Bounds on the magnetization of the Kondo lattice model on the two-leg ladder at n = 1/2

Spin-½ electrons move on an infinite one-dimensional lattice with sites A and B in each cell. Each site i also has a localized spin ½, labelled i′. Each cell's bonds, with the far end's cell offset in brackets, are of two types:
  α (legs): A–A(1), B–B(1), with t = 1
  β (rungs): A–B, with t = 2
Each site has three bonds.

  H = −Σ_bonds t T_ij + Σ_sites J_K S_i·S_i′,

with T_ij = Σ_σ (c†_iσ c_jσ + h.c.), n_i = n_i↑ + n_i↓ and S_i the spin at i. Here J_K = 4. There are n = 1/2 electrons per site, or 1 per cell. Let m be twice the total Sᶻ per site, and e(m) the lowest energy per site at that m. How large can m be in a ground state, with and without a field term −b m?

Bounds are rounded outwards (lower ones down, upper ones up), the lines' intercepts down and trial values Φ up; a tiny safety margin can shift even round values. Percentages come from the printed numbers, and the percentage of saturation is rounded up.

Lower bounds come from Anderson's argument. In a symmetry-averaged state equivalent terms have equal means, so one cell of H − μ Σ n_i − 2bSᶻ has the same mean as any cluster operator h with the same total coefficient for each type of term. That mean is at least the lowest level of h over all particle numbers. All sites are equivalent. The coefficients are optimized on the sites A0 B0 A1, and then on A0 B0 A1 B1, in 0.4 s a point. Sites are named by position, so B1 is site B of cell 1. Upper bounds are from matrix-product states of bond dimension up to 56. The gap between the two is given relative to the energy 0.883 that the lowest trial state gains over uncorrelated sites, filled at random so as to minimize just the on-site terms. These have energy −1.500.

At m = 1/6, with sites numbered from 1 as listed, the coefficients on three sites, at μ = −3.67 and b = 0, round to
  h = −2 T_13 − 2 T_12 + 4.12 S_1·S_1′ + 1.94 S_2·S_2′ + 1.94 S_3·S_3′ + 3.9 n_1 + 1.72 n_2 + 1.72 n_3 − 0.14 Sᶻ_1 + 0.07 Sᶻ_2 + 0.07 Sᶻ_3 − 0.02 Sᶻ_1′ + 0.01 Sᶻ_2′ + 0.01 Sᶻ_3′.
With 0, 1, 2, … electrons the lowest levels are about −0.02, −1.793, −1.788, −0.85, 2.21, 6.42, 14.66. The proved minimum gives e ≥ [−1.7930 − 3.67]/2 ≥ −2.732. A separate certificate, not shown, has less rounded coefficients, and its own minimum over all particle numbers gives −2.729.

At m = 7/6, the coefficients on three sites, at μ = −2.71 and b = 2.74, round to
  h = −2 T_13 − 2 T_12 + 2.31 S_1·S_1′ + 2.84 S_2·S_2′ + 2.85 S_3·S_3′ + 3.1 n_1 + 1.16 n_2 + 1.16 n_3 − 3.48 Sᶻ_1 − 3.74 Sᶻ_2 − 3.74 Sᶻ_3 − 0.58 Sᶻ_1′ − 5.19 Sᶻ_2′ − 5.19 Sᶻ_3′.
The levels are about −5.48, −7.503, −7.502, −7.33, −5.07, −1.43, 5.36. The proved minimum gives e ≥ [−7.5027 − 2.71 + 2.74 × 7/3]/2 ≥ −1.910. A separate certificate with less rounded coefficients gives −1.909.

The table's other lower bounds, including all those on 4 sites, come from separate certificates that are not shown. Unless stated otherwise, what follows uses the better lower bound in each row. Full polarization is m = 3/2. Each certificate holds at every m, as a line of slope b below e(m).
m | lower bound, 3 sites | lower bound, 4 sites | upper bound | gap | the better bound's line
0 | −2.729 | −2.592 | −2.383 | 24% | −2.592
1/6 | −2.729 | −2.557 | −2.377 | 20% | −2.592 + 0.206m
1/2 | −2.726 | −2.489 | −2.346 | 16% | −2.659 + 0.339m
5/6 | −2.437 | −2.256 | −2.026 | 26% | −2.837 + 0.697m
1 | −2.174 | −2.140 | −1.804 | 38% | −3.189 + 1.049m
7/6 | −1.909 | −1.594 | −1.471 | 14% | −5.421 + 3.28m
3/2 | −0.915 | −0.501 | −0.499 | 0.23% | –
At full polarization any large enough b will do, so no line is listed.

Without a field, no line may lie above a trial energy at the ground state's m. Here the state with m = 0 reaches −2.383, so m ≤ (−2.383 + 2.837)/0.697 ≤ 0.66. That is 44% of saturation at most. By convexity and spin reversal e(0) is the minimum, so full polarization costs at least −0.501 + 2.383 = 1.882 and at most −0.499 + 2.592 = 2.093 per site. To beat the state with m = 7/6, saturation needs b ≥ (−0.501 + 1.471)/(1/3) ≥ 2.910.

In a field, m minimizes e − bm. A line a + sm and a trial value Φ of e − bm then require a + (s − b)m ≤ Φ.
  At b = 0.7 the state with m = 1/2 reaches −2.696, so m ≥ (−2.696 + 2.592)/(0.206 − 0.7) ≥ 0.21 and m ≤ (−2.696 + 5.421)/(3.28 − 0.7) ≤ 1.06.
  At b = 1.3 the state with m = 5/6 reaches −3.109, so m ≥ (−3.109 + 2.592)/(0.206 − 1.3) ≥ 0.47 and m ≤ (−3.109 + 5.421)/(3.28 − 1.3) ≤ 1.17.
  At b = 2 the state with m = 7/6 reaches −3.804, so m ≥ (−3.804 + 2.837)/(0.697 − 2) ≥ 0.74 and m ≤ (−3.804 + 5.421)/(3.28 − 2) ≤ 1.27.
  At b = 2.6 the state with m = 7/6 reaches −4.504, so m ≥ (−4.504 + 2.837)/(0.697 − 2.6) ≥ 0.87 and m ≤ (−4.504 + 5.421)/(3.28 − 2.6) ≤ 1.35.

Convexity also brackets the field that holds a given m between chords (lower limits under 0.01 are left out):
  m = 1/6: b ≤ (−2.346 + 2.557)/(1/3) ≤ 0.64
  m = 1/2: b ≤ (−1.804 + 2.489)/0.5 ≤ 1.37
  m = 5/6: b ≥ (−2.256 + 2.346)/(1/3) ≥ 0.27 and b ≤ (−1.471 + 2.256)/(1/3) ≤ 2.36
  m = 1: b ≥ (−2.140 + 2.346)/0.5 ≥ 0.41 and b ≤ (−0.499 + 2.140)/0.5 ≤ 3.29
  m = 7/6: b ≥ (−1.594 + 2.026)/(1/3) ≥ 1.29 and b ≤ (−0.499 + 1.594)/(1/3) ≤ 3.29